Effective mass along ∇z from the ground state's density, in a base-centred orthorhombic lattice with space group Cccm

In the infinite continuum, H = −∇² + (∇²√ρ)/√ρ has ground state √ρ, where

ρ = 1 + 0.25 C₁ − 0.8 C₂
C₁ = cos x cos y
C₂ = sin x sin y cos z

The coordinates are the phases of the reciprocal basis vectors, in which ∇² = ∂x² + 0.75∂y² + 1.25∂z². For small k along ∇z the lowest band is φ|k|². Bound φ = m/m*, which is also a mean-field condensate's superfluid fraction at this density.

Bounds are rounded outwards (lower ones down, upper ones up). Percentages come from the printed numbers.

For periodic u, the state √ρ exp(iκ(z + u)) has energy κ²J, where J = ⟨ρ|∇(z + u)|²⟩ is a mean over the cell. The best u is exact to order κ², so φ = min J/1.25. Subdividing the cell proves 0.19 ≤ ρ ≤ 1.81, so φ ≥ 0.19. By Cauchy–Schwarz, any conserved current also gives a lower bound. A uniform one gives φ ≥ 1/⟨1/ρ⟩ ≥ 0.87, and straight streamlines (Leggett) the mean of each line's harmonic mean, φ ≥ 0.90. At fixed z, ρ averages to 1, so no u(z) improves on φ ≤ 1.

Any u has a residual r = ∇·ρ∇(z + u), and correcting it would lower J by exactly ⟨r (−∇·ρ∇)⁻¹ r⟩. Replacing ρ there by its extremes puts the minimum between J − R/0.19 and J − R/1.81, where R = ⟨r (−∇²)⁻¹ r⟩. These six waves are needed, with −∇²f = tf:

wave | t | mean square
f₁ = sin x sin y sin z | 3 | 1/8
f₂ = sin 2z | 5 | 1/2
f₃ = cos 2y sin 2z | 8 | 1/4
f₄ = sin 2x sin 2y sin z | 8.25 | 1/8
f₅ = cos 2x sin 2z | 9 | 1/4
f₆ = cos 2x cos 2y sin 2z | 12 | 1/8

∇z·∇C₁ = 0 and ∇z·∇C₂ = −1.25 f₁. So u = 0 has r = f₁ and R = 1²×(1/8)/3 ≈ 0.04167, giving 0.824 ≤ φ ≤ 0.982, which gains nothing from below. Next vary u in f₁.

−∇·(C₁∇f₁) = (19/16) f₄
−∇·(C₂∇f₁) = (5/16) f₂ − (1/2) f₃ − (9/16) f₅ + (3/4) f₆

With coefficient c₁, J = 1.25 − 0.25 c₁ + 0.375 c₁². Near its minimum, u = 0.33 f₁ has J ≈ 1.20834 and
r = 0.01 f₁ + 0.0825 f₂ − 0.132 f₃ − 0.09796875 f₄ − 0.1485 f₅ + 0.198 f₆.
Then R ≈ 0.00240 (its largest parts being 28% from f₂, 26% from f₅ and 23% from f₃), so 0.9565 ≤ φ ≤ 0.9657. The best u has the symmetry of ∇z·∇ρ, and all such waves up to a cutoff give:

symmetrized waves in u | J/1.25 ≤ | φ ≥ | φ ≤ | width/(1 − φ) | time
1 with t ≤ 3 | 0.9667 | 0.9563 | 0.9656 | 26% | 1 ms
3 with t ≤ 6.75 | 0.9661 | 0.9584 | 0.9653 | 19% | 1 ms
7 with t ≤ 9 | 0.9650 | 0.9621 | 0.9647 | 7.3% | 1 ms
16 with t ≤ 18.25 | 0.96439 | 0.96391 | 0.96434 | 1.2% | 1 ms
36 with t ≤ 29.25 | 0.964266 | 0.964212 | 0.964260 | 0.13% | 1 ms
80 with t ≤ 48 | 0.9642512 | 0.9642449 | 0.9642505 | 0.016% | 2 ms
179 with t ≤ 81 | 0.96424931 | 0.96424890 | 0.96424927 | 0.0010% | 3 ms

So 1.03707623 ≤ m*/m ≤ 1.03707664. Second order in ρ − 1 gives 1 − 0.04167/1.25, which is provably too high, by about 6.8% of 1 − φ. Along ∇x, φ lies in [0.9621, 0.9622], so that direction is heavier. Along ∇y, φ lies in [0.9716, 0.9717], so that direction is lighter.

Changing the modulation gives:

ρ | second order | certified φ
1 + 0.125 C₁ − 0.4 C₂ | 0.9917 | [0.9915, 0.9916]
1 − 0.8 C₂ | 0.9667 | [0.9643, 0.9644]
1 + 0.25 C₁ | 1 | 1